A local average in the Ising antiferromagnet in a field on a three-dimensional net with coordination 4 and 5

The infinite net has sites A, B and C in each cell (x,y,z). The bonds are A–A(0,0,1), A–B, A–C, A–C(0,−1,0), B–B(0,0,1), B–C(−1,0,0), C–C(0,0,1) and their translates, where a bare letter means cell 0. Each site has a spin + or −, and δᵢⱼ is 1 for equal spins and 0 otherwise, while uᵢ is 1 for + and 0 for −. The Boltzmann weight has a factor (3/5)^δᵢⱼ for each bond and (5/2)^uᵢ for each site. Up to a shift of the energy's zero, that is H = −ΣJσᵢσⱼ − hΣσᵢ with βJ = −0.255 and βh = 0.458. Bound ⟨uᵢ⟩ on site A, averaged over the lattice's symmetries, in any periodic Gibbs state.

Bounds are rounded outwards (lower ones down, upper ones up), and the gaps between them come from the printed numbers.

Averaging over lattice symmetries keeps a state Gibbs. In a Gibbs state any finite set of free sites has Boltzmann probabilities given its boundary (the Dobrushin–Lanford–Ruelle equations), but the boundary's distribution is unknown. So any quantity's average lies between its least and greatest conditional mean, and terms that average to zero by symmetry may be added to it first. The tables give these conditional means, with one boundary state for each distinct row of means, and in each ⟨X⟩ is the wanted average.

Let site 0 = A be free, with the boundary 1 = A(0,0,1), 2 = A(0,0,−1), 3 = B, 4 = C, 5 = C(0,−1,0). Take X = u₀ and Y = (u₁ + u₂ + u₄ + u₅)/4. By symmetry ⟨X⟩ = ⟨Y⟩.
boundary | odds +:− | X | Y | X − (16/37)(X − Y) | X − (5/11)(X − Y)
+++++ | 243:1250 | 0.163 | 1 | 0.525 | 0.543
++++− | 27:50 | 27/77 | 3/4 | 0.523 | 0.532
+++−− | 3:2 | 3/5 | 1/2 | 0.557 | 0.555
++−++ | 27:50 | 27/77 | 1 | 0.631 | 0.646
++−+− | 3:2 | 3/5 | 3/4 | 0.665 | 147/220
++−−− | 25:6 | 25/31 | 1/2 | 0.674 | 0.667
+−+−− | 25:6 | 25/31 | 1/4 | 0.566 | 0.554
+−−−− | 625:54 | 625/679 | 1/4 | 0.631 | 0.616
−−+−− | 625:54 | 625/679 | 0 | 1875/3589 | 0.502
−−−−− | 15625:486 | 0.9698 | 0 | 0.550 | 0.529
X − (16/37)(X − Y) is least at −−+−−, so ⟨X⟩ ≥ 1875/3589. X − (5/11)(X − Y) is greatest at ++−+−, so ⟨X⟩ ≤ 147/220.

Let sites 0 = A and 1 = B be free, with the boundary 2 = A(0,0,1), 3 = A(0,0,−1), 4 = C, 5 = C(0,−1,0), 6 = B(0,0,1), 7 = B(0,0,−1), 8 = C(−1,0,0). Take X = u₀, Y = (u₂ + u₃ + u₄ + u₅ + u₈)/5 and V = u₈. By symmetry ⟨X⟩ = ⟨Y⟩ and ⟨X⟩ = ⟨V⟩.
boundary | odds ++:+−:−+:−− | X | Y | V | X − (7/13)(X − Y) + (2/17)(X − V) | X − (13/21)(X − Y) + (3/20)(X − V)
+++++++ | 2187:6750:11250:12500 | 0.273 | 1 | 1 | 0.579 | 0.614
++++++− | 243:270:1250:500 | 0.227 | 4/5 | 0 | 0.562 | 0.616
+++++−+ | 243:270:1250:500 | 0.2267 | 1 | 1 | 0.552 | 0.589
+++++−− | 1215:486:6250:900 | 0.192 | 4/5 | 0 | 0.542 | 0.597
++++−−+ | 1215:486:6250:900 | 0.192 | 1 | 1 | 0.532 | 0.571
++++−−− | 30375:4374:156250:8100 | 0.175 | 4/5 | 0 | 0.532 | 0.588
+++−+++ | 243:750:450:500 | 0.511 | 4/5 | 1 | 0.609 | 0.6166
+++−++− | 27:30:50:20 | 57/127 | 3/5 | 0 | 0.583 | 0.610
+++−+−+ | 27:30:50:20 | 57/127 | 4/5 | 1 | 0.573 | 0.584
+++−+−− | 135:54:250:36 | 189/475 | 3/5 | 0 | 0.554 | 0.583
+++−−−+ | 135:54:250:36 | 189/475 | 4/5 | 1 | 0.544 | 0.557
+++−−−− | 3375:486:6250:324 | 0.370 | 3/5 | 0 | 0.537 | 0.568
++−−+++ | 81:250:54:60 | 331/445 | 3/5 | 1 | 0.636 | 0.616
++−−++− | 45:50:30:12 | 95/137 | 2/5 | 0 | 0.617 | 0.616
++−−+−+ | 45:50:30:12 | 95/137 | 3/5 | 1 | 0.607 | 0.590
++−−+−− | 375:150:250:36 | 525/811 | 2/5 | 0 | 0.590 | 0.591
++−−−−+ | 375:150:250:36 | 525/811 | 3/5 | 1 | 0.580 | 0.565
++−−−−− | 9375:1350:6250:324 | 0.620 | 2/5 | 0 | 0.574 | 0.577
+−−−+++ | 2025:6250:486:540 | 0.890 | 2/5 | 1 | 0.613 | 0.570
+−−−++− | 1125:1250:270:108 | 0.8627 | 1/5 | 0 | 0.607 | 0.582
+−−−+−+ | 1125:1250:270:108 | 0.8627 | 2/5 | 1 | 0.597 | 0.556
+−−−+−− | 3125:1250:750:108 | 0.836 | 1/5 | 0 | 0.592 | 0.568
+−−−−−+ | 3125:1250:750:108 | 0.83604 | 2/5 | 1 | 0.582 | 0.542
+−−−−−− | 78125:11250:18750:972 | 0.819 | 1/5 | 0 | 0.582 | 0.559
−−−−+++ | 50625:156250:4374:4860 | 0.957 | 1/5 | 1 | 0.544 | 0.482
−−−−++− | 28125:31250:2430:972 | 0.946 | 0 | 0 | 0.548 | 0.502
−−−−+−+ | 28125:31250:2430:972 | 0.946 | 1/5 | 1 | 0.538 | 0.476
−−−−+−− | 78125:31250:6750:972 | 0.934 | 0 | 0 | 0.541 | 0.496
−−−−−−+ | 78125:31250:6750:972 | 0.934 | 1/5 | 1 | 0.5310 | 0.470
−−−−−−− | 1953125:281250:168750:8748 | 0.9264 | 0 | 0 | 0.537 | 0.492
X − (7/13)(X − Y) + (2/17)(X − V) is least at −−−−−−+, so ⟨X⟩ ≥ 0.5310. X − (13/21)(X − Y) + (3/20)(X − V) is greatest at +++−+++, so ⟨X⟩ ≤ 0.6166.

Using every such identity gives a linear program for the boundary states' probabilities. Each row below adds one set of free sites, which replaces any that it contains. Gaps are relative to |⟨uᵢ⟩ − 1/2|, the distance from random states, which is 0.0780 at the last row's midpoint.
region added | unknowns | ⟨uᵢ⟩ ≥ | ⟨uᵢ⟩ ≤ | gap | time
each single site | 27 | 0.538 | 0.601 | 81% | 0.02 s
B, B(0,0,1) | 42 | 0.544 | 0.600 | 72% | 0.01 s
A, B | 84 | 0.547 | 0.598 | 65% | 0.02 s
A, A(0,0,1) | 172 | 0.560 | 0.594 | 44% | 0.04 s
B(0,0,−1), A, B | 280 | 0.562 | 0.593 | 40% | 0.08 s
B, B(0,0,1), B(0,0,2) | 364 | 0.562 | 0.593 | 40% | 0.2 s
B(0,0,−1), A, B, B(0,0,1) | 304 | 0.562 | 0.593 | 40% | 0.1 s
B(0,0,−1), C(−1,0,0), A, B, B(0,0,1) | 292 | 0.562 | 0.593 | 40% | 0.1 s
B(0,0,−1), A, B, A(0,0,1), B(0,0,1), B(0,0,2) | 1,516 | 0.564 | 0.592 | 36% | 6 s

In row 7, the range is [0.185, 0.956] from one region and its own symmetries alone, [0.542, 0.599] with identities between single sites and [0.560, 0.594] with those between pairs. The largest shifts, in total variation, that each neighbour alone can cause in a site's distribution sum to as much as 5×96/385 ≈ 1.25, so Dobrushin's criterion does not apply. With the weight (3/5)^(δᵢⱼ) changed to w^(δᵢⱼ), row 7 gives [0.499, 0.576] at w = 1/4, [0.510, 0.571] at w = 2/5, [0.616, 0.627] at w = 3/4 and [0.646, 0.651] at w = 5/6.